Bottom of the lowest band, from local energies, in a face-centred cubic lattice with space group F4̄3m

A particle in the infinite continuum has H = −∇² + V, where

V = 2.5 C₁ − 1.5 C₂
C₁ = cos x cos y cos z
C₂ = sin 2x sin 2y sin 2z

Lengths are in units of a/2π and energies of (2πħ/a)²/2m, for a cube of side a. Reciprocal vectors G = (h, j, l) have integer entries that are all even or all odd, and |G|² = h² + j² + l². Bound the least energy E₀, which is measured from V's mean. “+ cyclic” adds the two images, under x → y → z → x, of all the terms before it in its sum.

Bounds are rounded outwards (lower ones down, upper ones up). Percentages come from the printed numbers.

Term by term V ≥ −(2.5×1 + 1.5×1) = −4, and subdividing the cell proves V ≥ v = −2.63. To improve on E₀ ≥ −2.63, write H = (∇ + ∇S)†·(∇ + ∇S) + ε, with S real and periodic. Here ε = V + ∇²S − |∇S|² is the local energy of exp(−S). The first term is nonnegative and annihilates exp(−S), so min ε ≤ E₀ ≤ max ε (Barta).

Build S from C₁ and C₂. Each symmetrized wave C below has −∇²C = tC, so its coefficient in ∇Cᵢ·∇Cⱼ is that in CᵢCⱼ times (tᵢ + tⱼ − t)/2.

wave | t | size at most
C₁ | 3 | 1
C₂ | 12 | 1
C₃ = sin x sin y sin z | 3 | 1
C₄ = cos 2x + cos 2y + cos 2z | 4 | 3
C₅ = cos(2x + 2y) + cos(2x − 2y) + cyclic | 8 | 6
C₆ = sin 3x sin y sin z + cyclic | 11 | 3
C₇ = cos 2x cos 2y cos 2z | 12 | 1
C₈ = cos 4x + cos 4y + cos 4z | 16 | 3
C₉ = sin 3x sin 3y sin z + cyclic | 19 | 3
C₁₀ = sin 3x sin 3y sin 3z | 27 | 1
C₁₁ = cos(4x + 4y) + cos(4x − 4y) + cyclic | 32 | 6
C₁₂ = cos 4x cos 4y cos 4z | 48 | 1

C₁² = 1/8 + (1/8) C₄ + (1/16) C₅ + (1/8) C₇, so |∇C₁|² = 3/8 + (1/8) C₄ − (1/16) C₅ − (3/8) C₇
C₁C₂ = (1/8) C₃ + (1/8) C₆ + (1/8) C₉ + (1/8) C₁₀, so ∇C₁·∇C₂ = (3/4) C₃ + (1/4) C₆ − (1/4) C₉ − (3/4) C₁₀
C₂² = 1/8 − (1/8) C₈ + (1/16) C₁₁ − (1/8) C₁₂, so |∇C₂|² = 3/2 − (1/2) C₈ − (1/4) C₁₁ + (3/2) C₁₂

For S = s₁C₁ + s₂C₂, ε has mean −0.375 s₁² − 1.5 s₂², and its terms include C₁ times 2.5 − 3 s₁ and C₂ times −1.5 − 12 s₂.

The coefficients 5/6 and −0.125 would make ∇²S cancel V. Tuned for a term-by-term estimate, S = 0.75 C₁ − 0.12 C₂ gives
ε = −0.2325375 + 0.25 C₁ − 0.06 C₂ + 0.135 C₃ − 0.0703125 C₄ + 0.03515625 C₅ + 0.045 C₆ + 0.2109375 C₇ + 0.0072 C₈ − 0.045 C₉ − 0.135 C₁₀ + 0.0036 C₁₁ − 0.0216 C₁₂.
The waves add up to at most 1.5477 in size, so E₀ ≥ −1.781.

Tuned for the true minimum, S = 0.7 C₁ − 0.11 C₂ gives
ε = −0.2019 + 0.4 C₁ − 0.18 C₂ + 0.1155 C₃ − 0.06125 C₄ + 0.030625 C₅ + 0.0385 C₆ + 0.18375 C₇ + 0.00605 C₈ − 0.0385 C₉ − 0.1155 C₁₀ + 0.003025 C₁₁ − 0.01815 C₁₂.
Subdivision proves −0.593 ≤ ε ≤ 0.41 everywhere.

Since min ε is concave in S, it can be maximized numerically, and then proved by subdivision. The listed waves join S in order of their terms' sizes in the last ε above. The shortfall is measured from the upper end of −0.2929 ≤ E₀ ≤ −0.2928, which Ritz's method and a Schur complement give in 767 fully symmetric functions (the ground state is positive, so it has that symmetry).

waves in S | rounded coefficients of C₁, C₂ | E₀ ≥ | relative shortfall | time
C₁ and C₂ | 0.71, −0.12 | −0.580 | 98% | 0.4 s
+ C₄, C₅ | 0.79, −0.12 | −0.506 | 73% | 0.6 s
+ C₃, C₆, C₇ | 0.79, −0.11 | −0.448 | 53% | 1.2 s
+ C₈, C₉, C₁₀, C₁₁, C₁₂ | 0.81, −0.12 | −0.345 | 18% | 0.6 s
+ 12 more from the previous row's ε | 0.80, −0.12 | −0.330 | 13% | 0.9 s

Add one wave to C₁ and C₂ and optimize again, for six of the ten others. C₄ with a rounded coefficient of −0.017 gives E₀ ≥ −0.560 (removing 7.0% of the shortfall), C₅ with 0.0062 gives −0.523 (20%), C₆ with 0.0080 gives −0.572 (2.8%) and C₇ with 0.030 gives −0.518 (22%). C₃ and C₉ each remove little or nothing.

Second-order perturbation theory gives −2.5²×(1/8)/3 − 1.5²×(1/8)/12 ≈ −0.28385, which is provably too high, by about 3.1% of |E₀|.